The order of the levels of the Debye-screened Cornell potential for strangeonium

In the continuum in three dimensions, H = −2∇² + V(r), in GeV and GeV⁻¹, for two quarks of mass 0.5, with V(r) = −0.5e^(−0.1r)/r + 2(1 − e^(−0.1r)). A level's label starts with its number of radial nodes plus one. In what order do the lowest levels come, and how short a proof does each step have?

Bounds are rounded outwards (lower ones down, upper ones up), and each staircase's heights away from the curve that it bounds, sometimes with an extra margin. Gaps between levels come from the printed numbers.

At a fixed energy ε, w = √r times the radial function obeys w″ = Qw in the variable ln r, with Q = (ℓ + ½)² + 0.5r²(V − ε). By Sturm's theorem its zeros count the sector's levels below ε, and raising Q can only remove zeros. So a staircase above Q can prove that one level is below ε, and a staircase below Q that the next is above. The table lists consecutive levels from a validated integration, with the running number of states, not counting spin. It then gives the gap to the next level, between the middles of their intervals and relative to the lower one's binding energy below V(∞) = 2, a separating ε, and the fewest steps found for the two staircases, with at most 60 each and round radii.

level | E between | states | gap | ε | steps
1s | 0.734 and 0.735 | 1 | 31% | 1.01 | 5 + 3
1p | 1.1292 and 1.1293 | 4 | 19% | 1.21 | 9 + 14
2s | 1.2906 and 1.2907 | 5 | 15% | 1.36 | 19 + 10
1d | 1.3957 and 1.3958 | 10 | 19% | 1.45 | 10 + 13
2p | 1.5086 and 1.5087 | 13 | 18% | 1.57 | 15 + 9
1f | 1.5978 and 1.5979 | 20 | 3.5% | – | none found
3s | 1.6117 and 1.6118 | 21 | 16% | 1.64 | 51 + 16
2d | 1.6745 and 1.6746 | 26 | 22% | 1.71 | 19 + 23
3p | 1.7463 and 1.7464 | 29 | – | – | –

Two of these pairs of staircases are written out below. On a step of height ±k², let a be k times its length in ln r. Then y = w′/w becomes k(y + k tanh a)/(k + y tanh a) for +k², and k(y − k tan a)/(k + y tan a) for −k². A finite first step starts w at y = k, and the last step adds a zero if it's entered with y < −k. A wall is an infinitely high step, which starts w at zero or ends the count. Each row gives the radius where a step ends, its height (proved in interval arithmetic), a, the new y and the zeros so far. The proof itself uses unrounded a and y.

For 1p < 1.21, Q = 2.25 + 0.395r² + (−0.25r − r²)e^(−0.1r), and a staircase above Q must give at least one zero:
r | height | a | y | zeros
1.9 | 2.26 | – | 1.503 | 0
2.8 | 0.3 | 0.2124 | 1.028 | 0
3.6 | −1.1 | 0.2636 | 0.5889 | 0
4.6 | −2.3 | 0.3717 | −0.002027 | 0
7.1 | −3.47 | 0.8085 | −1.955 | 0
8.4 | −1.24 | 0.1872 | −3.246 | 0
10 | 4.05 | 0.3509 | −5.628 | 0
13 | 22.07 | 1.233 | 161.5 | 1
∞ | wall | – | – | 1

For 2s > 1.21, Q = 0.25 + 0.395r² + (−0.25r − r²)e^(−0.1r), and a staircase below Q must give at most one zero:
r | height | a | y | zeros
0.235 | 0.16 | – | 0.4000 | 0
0.5 | −0.01 | 0.07550 | 0.3013 | 0
0.77 | −0.25 | 0.2159 | 0.1693 | 0
1.05 | −0.55 | 0.2300 | −0.004181 | 0
1.35 | −0.92 | 0.2411 | −0.2402 | 0
1.75 | −1.48 | 0.3157 | −0.6816 | 0
2.2 | −2.17 | 0.3371 | −1.430 | 0
2.9 | −3.27 | 0.4996 | −4.250 | 0
7.7 | −6.12 | 2.416 | −0.8139 | 1
8.7 | −4.68 | 0.2641 | −1.558 | 1
9.9 | −2.48 | 0.2035 | −2.365 | 1
11.5 | 1.62 | 0.1907 | −3.270 | 1
14.5 | 9.7 | 0.7219 | −3.833 | 1
∞ | 33.12 | – | k ≈ 5.755 | 1

For 2p < 1.57, Q = 2.25 + 0.215r² + (−0.25r − r²)e^(−0.1r), and a staircase above Q must give at least two zeros:
r | height | a | y | zeros
1.45 | 2.3 | – | 1.517 | 0
2.1 | 0.6 | 0.2869 | 1.120 | 0
2.6 | −0.8 | 0.1910 | 0.7626 | 0
3 | −2 | 0.2024 | 0.4254 | 0
3.5 | −3 | 0.2670 | −0.04533 | 0
4 | −4.3 | 0.2769 | −0.6386 | 0
4.7 | −5.7 | 0.3850 | −1.801 | 0
7.4 | −7.5 | 1.243 | 10.54 | 1
11 | −12.9 | 1.424 | −0.6585 | 1
12.5 | −9.8 | 0.4002 | −2.176 | 1
14 | −4.8 | 0.2483 | −3.651 | 1
15.5 | 2.1 | 0.1475 | −5.450 | 1
18 | 17.7 | 0.6291 | −11.17 | 1
24 | 73.3 | 2.463 | 9.555 | 2
∞ | wall | – | – | 2

For 1f > 1.57, Q = 12.25 + 0.215r² + (−0.25r − r²)e^(−0.1r), and a staircase below Q must give no zeros:
r | height | a | y | zeros
4.2 | 3.76 | – | 1.939 | 0
5.3 | 0.97 | 0.2291 | 1.497 | 0
6.3 | −1.2 | 0.1893 | 1.020 | 0
7.3 | −2.86 | 0.2491 | 0.5113 | 0
11.5 | −4.2 | 0.9314 | −1.681 | 0
13 | −2.11 | 0.1781 | −2.453 | 0
15 | 1.64 | 0.1833 | −3.402 | 0
18 | 9.58 | 0.5643 | −4.155 | 0
∞ | 27.6 | – | k ≈ 5.254 | 0